Bose–Hubbard model on the square tube at filling 2

Each site of the infinite square tube (four legs, joined by a ring of rungs at every step) holds any number of bosons, n = b†b. A site has 2 leg bonds and 2 rung bonds.
H = −Σ_leg K_ij − Σ_rung K_ij + Σ u_i, with K_ij = b_i†b_j + h.c. and u = 10n(n − 1).
Bound e, the lowest energy per site at mean density ⟨n⟩ = 2.

Bounds and percentage ranges are rounded outwards (lower ends down, upper ends up). Gaps and other percentages come from the printed numbers.

Anderson's bound writes H as a sum of overlapping cluster Hamiltonians h, each at least its lowest level. A chemical potential handles the density: replacing u by v = u − 22n shifts e by −44. Each h conserves N = Σ n, so small N can be diagonalized (levels at or near the minimum are rounded down, to certified floors). For the tail of large N, h is bounded by a sum of one-site floors, since ±K_ij ≤ n_i + n_j.
A leg bond has h = −K₁₂ + ¼(v₁ + v₂). On |2, 2⟩, |3, 1⟩, |4, 0⟩ (symmetrized) it is [−12, −2√3, 0; −2√3, −7, −2; 0, −2, 8]. For N = 0…4 the lowest levels are 0, −6.5, −11.702, −13.745, −13.8107. For whole n the floor is 2.5n² − 9n ≥ 3n − 14 on each end, so h ≥ 3N − 28, which is at least −13 from N = 5 on.
A rung bond has the same h as a leg bond.
So e ≥ 44 − 13.8107 − 13.8107 ≥ 16.378.

For the star of bonds around a site, let h be 0.64u − 17.5n at the centre, plus the mean of 0.18u − 4.4n − K over its 2 leg neighbours, plus the mean of 0.18u − 4.4n − K over its 2 rung neighbours. For N = 0…14 the lowest levels are 0, −17.565, −22.856, −25.671, −28.194, −30.452, −32.388, −33.57, −34.358, −34.801, −34.858, −34.346, −33.402, −32.072, −30.333. For whole n the floor is 6.4n² − 25.9n ≥ 2.7n − 31.6 on the centre, 0.9n² − 3.6n ≥ 2.7n − 10.8 on each of 2 tips and 0.9n² − 3.6n ≥ 2.7n − 10.8 on each of 2 tips, so h ≥ 2.7N − 74.8, which is at least −34.3 from N = 15 on. The stars add up to H with u replaced by u − 26.3n, so e ≥ 52.6 − 34.858 ≥ 17.742.

Trial states bound e from above. The best Gutzwiller product of one-site states that was found has probabilities P(0), P(1), … ≈ 0.001, 0.144, 0.712, 0.139, 0.004, <0.001, … with |⟨b⟩| = 1.06. From its unrounded amplitudes, on-site energy 23.0503 and hopping −4.4917 give e ≤ 18.559. Products of clusters of 2 sites, holding 1/2 of the rung bonds, give 18.495. Matrix-product states of bond dimension 2, 4, 8 and 12 give 18.385, 18.308, 18.247 and 18.225.

In the table, a cluster's bonds first have equal weights within a class, each with its share of its ends. Then each u, n and bond gets its own weight. The chemical potential is optimized for every entry. Sectors up to the listed N are certified one by one, on symmetric states, which hold the lowest level by Perron–Frobenius. Gaps from the reweighted bounds to 18.225 are relative to T = 4.58, the size of the hopping energy in the matrix-product state.
clusters | sites | N ≤ | states in the largest sector | e ≥ (equal) | e ≥ (reweighted) | gap | seconds
bonds | 2, 2 | 24 | 13 | 16.378 | 16.378 | 40% | 0.2
4-rings | 4, 4 | 12 | 119 | 17.291 | 17.416 | 18% | 0.3
stars | 5 | 14 | 960 | 17.685 | 17.744 | 11% | 0.6
two 4-rings on one bond | 6, 6, 6 | 17 | 13167 | 17.683 | 17.769 | 10% | 15

Once averaged over the lattice's symmetries, a state has the same ⟨n⟩, ⟨u⟩ and ⟨K⟩ throughout each class, and reweighting exploits that. The optimum of the equally weighted two 4-rings on one bond has these uncertified averages (leaving out a cluster whose bonds' best weights are nearly 0, where any missing share lies):
part | averages | its best share of the class's u or K
α: 4 sites of degree 2 | ⟨n⟩ = 2.00, ⟨u⟩ = 22.30 | 0.17
β: 2 sites of degree 3 | ⟨n⟩ = 2.00, ⟨u⟩ = 22.60 | 0.43
4 leg bonds α–β | ⟨K⟩ = 2.40 | 0.75
2 rung bonds α–α | ⟨K⟩ = 2.37 | 0.08
1 rung bond β–β | ⟨K⟩ = 2.20 | 0.37
γ: 2 sites of degree 2 | ⟨n⟩ = 2.00, ⟨u⟩ = 22.38 | 0.06
δ: 2 sites of degree 3 | ⟨n⟩ = 2.00, ⟨u⟩ = 22.57 | 0.28
ε: 2 sites of degree 2 | ⟨n⟩ = 2.00, ⟨u⟩ = 22.25 | 0.05
2 leg bonds γ–δ | ⟨K⟩ = 2.44 | 0.24
1 rung bond γ–γ | ⟨K⟩ = 2.38 | 0.03
1 rung bond δ–δ | ⟨K⟩ = 2.25 | 0.24
2 rung bonds δ–ε | ⟨K⟩ = 2.27 | 0.24
1 rung bond ε–ε | ⟨K⟩ = 2.46 | 0.02
After reweighting, ⟨u⟩ = 22.52 on sites, ⟨K⟩ = 2.38 on leg bonds and ⟨K⟩ = 2.37 on rung bonds. Leaving the weights of n, of u or of the bonds unoptimized gives 17.694, 17.689 or 17.687. With all weights free, also making equivalent sites agree on every P(n) up to n = 5 adds nothing visible. Thus 17.769 ≤ e ≤ 18.225, and the Gutzwiller bound is too high by 7.2% to 18% of T.

With the hopping scaled by s, using reweighted stars:
s | e ≥ | Gutzwiller e ≤ | its largest |⟨b⟩|
1/4 | 19.908 | 20.000 | 0
1/2 | 19.550 | 20.000 | 0
3/4 | 18.819 | 19.539 | 0.89
5/4 | 16.443 | 17.342 | 1.14
3/2 | 15.004 | 15.986 | 1.19
2 | 11.881 | 13.019 | 1.24
As e is concave in s, the true hopping energy at s = 1 is at least (11.881 − 18.225)/1 = −6.344 and at most (18.225 − 19.55)/0.5 = −2.65.